The monomer–dimer gas on a three-dimensional net with coordination 2 and 7

The infinite net has sites A, B and C in each cell (r₁,r₂,r₃). The bonds are A–A(1,0,0), A–A(0,0,1), A–B, A–C, A–C(−1,0,−1), B–C(0,−1,0), C–C(1,0,0), C–C(0,0,1) and their translates, where a bare letter means cell 0. Dimers cover bonds, no two sharing a site, with activity z = 1. Bound the pressure p = lim (ln Z)/N per site.

Bounds are rounded outwards (lower ones down, upper ones up), and the gaps between them come from the printed numbers.

By Heilmann–Lieb the matching polynomial's roots are real, with squares x ≤ 4(7 − 1) = 24. So p is the mean of g(x) = ½ ln(1 + x), whose derivatives alternate in sign. By Godsil, ⟨xᵏ⟩ counts closed walks of length 2k on the tree of self-avoiding paths.

From A or C, the paths of 1, 2, … steps number 7, 37, 192, 954, 4752, and the closed walks of 2, 4, … steps 7, 7² + 6×6 + 1 = 86, 7³ + 2×7×37 + 6×6² + 1² + 192 = 1270, then 20552 and 351100.
From B, the paths of 1, 2, … steps number 2, 12, 72, 372, 1836, and the closed walks of 2, 4, … steps 2, 2² + 2×6 = 16, 2³ + 2×2×12 + 2×6² + 72 = 200, then 2980 and 48536.
With twelve rings of 4 bonds per cell, the mean first departs from that on the tree of all non-reversing paths at k = 4: 44180/3 − 8×12/3 = 44084/3.

For k = 0, 1, …, the moments mₖ = ⟨xᵏ⟩ begin 1, 16/3, 188/3, 2740/3, 44084/3, 750736/3, 13263764/3, 80145096. The means of (24 − x)xᵏ begin 56/3, 196/3, 1772/3, 21676/3, 307280/3, 4753900/3.

A Gauss, Radau or Lobatto rule replaces the spectrum by a few weighted nodes with the same moments up to order K, fixing none, one or both ends of x's range as nodes. The others are the roots of a polynomial that is orthogonal under the weight which vanishes at those ends. The rule integrates a Hermite interpolant of g, whose remainder has one sign, so rules with a node at 0 give lower bounds and the others upper bounds.
K = 1: Lobatto gives (7/9) g(0) + (2/9) g(24), so p ≥ 0.357.
   Gauss gives g(16/3), so p ≤ 0.923.
K = 2: Radau gives (77/141) g(0) + (64/141) g(47/4), so p ≥ 0.577.
   Radau gives (112/123) g(7/2) + (11/123) g(24) ≈ 0.685 + 0.144, so p ≤ 0.829.
K = 3: Lobatto gives 0.4767 g(0) + 0.48308 g(443/49) + (59/1466) g(24) ≈ 0 + 0.55715 + 0.06477, so p ≥ 0.621.
   Gauss, from the roots of 77x² − 1303x + 2124, gives 0.73575 g(1.8274) + 0.26425 g(15.09) ≈ 0.3824 + 0.3671, so p ≤ 0.750.
K = 4: Radau, from the roots of 59x² − 1321x + 5418, gives (115/301) g(0) + 0.4459 g(5.407) + 0.17209 g(16.98) ≈ 0 + 0.4141 + 0.2486, so p ≥ 0.662.
   Radau, from the roots of 1267x² − 18053x + 23094, gives 0.67604 g(1.421) + 0.3045297 g(12.82768) + 0.019430 g(24) ≈ 0.2989 + 0.3999 + 0.0313, so p ≤ 0.731.
K = 5: Lobatto, from the roots of 7698x² − 151507x + 518411, gives 0.3477 g(0) + 0.4338 g(4.410) + 0.2090 g(15.27) + 0.009536 g(24) ≈ 0 + 0.3662 + 0.2915 + 0.0153, so p ≥ 0.673.
   Gauss, from the roots of 1242x³ − 34361x² + 224941x − 180756, gives 0.5772 g(0.9317) + 0.30164 g(8.626) + 0.12114 g(18.11) ≈ 0.190 + 0.342 + 0.179, so p ≤ 0.711.
K = 6: Radau, from the roots of 25105x³ − 824637x² + 7459408x − 15599509, gives 0.2926 g(0) + 0.39573 g(2.9891) + 0.22077 g(11.056) + 0.09093 g(18.80) ≈ 0 + 0.2738 + 0.2748 + 0.1357, so p ≥ 0.684.
   Radau, from the roots of 1081375x³ − 27123639x² + 156045926x − 106460673, gives 0.5411 g(0.7863) + 0.3034 g(7.418) + 0.15085 g(16.879) + 0.004619 g(24) ≈ 0.1570 + 0.3232 + 0.2175 + 0.0074, so p ≤ 0.706.

Gaps are relative to the last row's midpoint, p ≈ 0.694, and K = 9 is skipped.
K | p ≥ | p ≤ | gap/p
6 | 0.684 | 0.706 | 3.2%
7 | 0.687 | 0.700 | 1.9%
8 | 0.6908 | 0.6978 | 1.0%
10 | 0.6930 | 0.6955 | 0.36%
These rules and 10 exact moments took 1 s. The Mayer series begins 8/3 − 47/3 + 1370/9 − 11021/6 ≈ −1698, with growing terms. At K = 8, knowing only x ≤ 48 gives p ≤ 0.6987, and having no ceiling p ≤ 0.6994, which multiply the gap by 1.1 and 1.2.

The covered share of the sites is ρ = ⟨zx/(1 + zx)⟩. Its derivatives in x alternate too, and the rules without the top node are Padé approximants. These are the first few.
ρ ≤ 16z/(3 + 16z) ≤ 0.8422
ρ ≥ 64z/(12 + 141z) ≥ 0.4183
ρ ≤ (1232z + 6372z²)/(231 + 3909z + 6372z²) ≤ 0.7234
ρ ≥ (944z + 10044z²)/(177 + 3963z + 16254z²) ≥ 0.5387
ρ ≤ (19872z + 316280z² + 542268z³)/(3726 + 103083z + 674823z² + 542268z³) ≤ 0.6636
K = 10 gives 0.612 ≤ ρ ≤ 0.625. The Bethe approximation, which ignores rings, gives p ≈ 0.6938, and that is not excluded by the bounds.